Two electrons in an elliptic quantum dot

Two electrons in a trap with frequencies 1 and 2.5 have the relative Hamiltonian H = p² + ¼[x² + 6.25y²] + λ/r on ℝ², in oscillator units, with λ = 6. E₁ ≤ E₂ ≤ … are its singlet levels that are odd in x and odd in y.

Bounds, including ρ, are rounded outwards (lower ones down, upper ones up). Gaps come from the printed numbers.

At λ = 0, the levels (i + ½) + 2.5(j + ½), with i odd and j odd, begin with 5.25 at (1, 1), 7.25 at (3, 1), 9.25 at (5, 1), 10.25 at (1, 3), 11.25 at (7, 1) and 12.25 at (3, 3). The tangent 6/r ≥ 9/2.59 − 3r²/2.59³ takes 0.69069 off each squared trap frequency, leaving modes 0.5562 and 2.3578. So E₁ ≥ 7.845 from 3.4749 + 1.5 × 0.5562 + 1.5 × 2.3578 and E₂ ≥ 8.958 from 3.4749 + 3.5 × 0.5562 + 1.5 × 2.3578.

Trial functions are rᵏ sin lθ exp(−0.4r²), with θ the angle from the x axis and |l| ≤ k ≤ D. H sends rᵏ to (l² − k²)rᵏ⁻² + λrᵏ⁻¹ + (1.6k + 1.6)rᵏ + (0.9225 − 1.3125 cos²θ)rᵏ⁺², and between l = 2, 4 and 6, cos²θ has diagonal 1/2, 1/2, 1/2 and couplings 1/4 and 1/4.

Levels rise with λ, and if Eₙ₊₁ ≥ ρ, a state with mean η < ρ and variance σ² proves Eₙ ≥ η − σ²/(ρ − η). So start from E₆ ≥ 12.25, and raise λ while the Ritz value of E₅ (D = 28) stays under that.
λ | Ritz values just below η | η − σ²/(ρ − η) | from here on
2.6 | 6.64, 8.42, 10.28, 11.47 | 12.1852 − (2.0×10⁻⁶)/(12.25 − 12.1852) | E₅ ≥ 12.185
4.1 | 7.36, 9.06, 10.85 | 12.1249 − (3.7×10⁻⁸)/(12.185 − 12.1249) | E₄ ≥ 12.124

At λ = 6, take ρ = 12.124. On the lowest three Ritz vectors, each negative eigenvalue μ of H − ρ against (H − ρ)² gives one of Lehmann's lower bounds ρ + 1/μ, from E₃ down. E₁'s gap is relative to its Coulomb shift 2.96.
D | functions | E₃ | E₂ | E₁ | σ² for E₁ | gap | time
4 | 4 | [8.64, 14.35] | [4.75, 11.54] | ≤ 8.510 | 1.1 | – | 7 ms
6 | 9 | [9.43, 13.20] | [8.09, 10.40] | ≤ 8.279 | 0.40 | – | 10 ms
8 | 16 | [9.87, 12.28] | [8.20, 10.01] | ≤ 8.223 | 0.10 | – | 10 ms
12 | 36 | [10.49, 11.64] | [9.773, 9.858] | [8.2093, 8.2105] | 0.0029 | 0.041% | 20 ms
16 | 64 | [11.503, 11.570] | [9.85072, 9.85162] | [8.210214, 8.210226] | 4.0×10⁻⁵ | 0.00041% | 40 ms
24 | 144 | [11.567517, 11.567544] | [9.85151481, 9.85151495] | [8.210223341, 8.210223343] | 2.8×10⁻⁹ | 6.8×10⁻⁸% | 90 ms
For E₁ alone, ρ = 8.958 would have served too. E₁'s trial state has weights 0.6408, 0.2913, 0.0587, 0.0082, 0.0009 in l = 2, 4, 6, 8, 10, and under 0.0001 in each other l.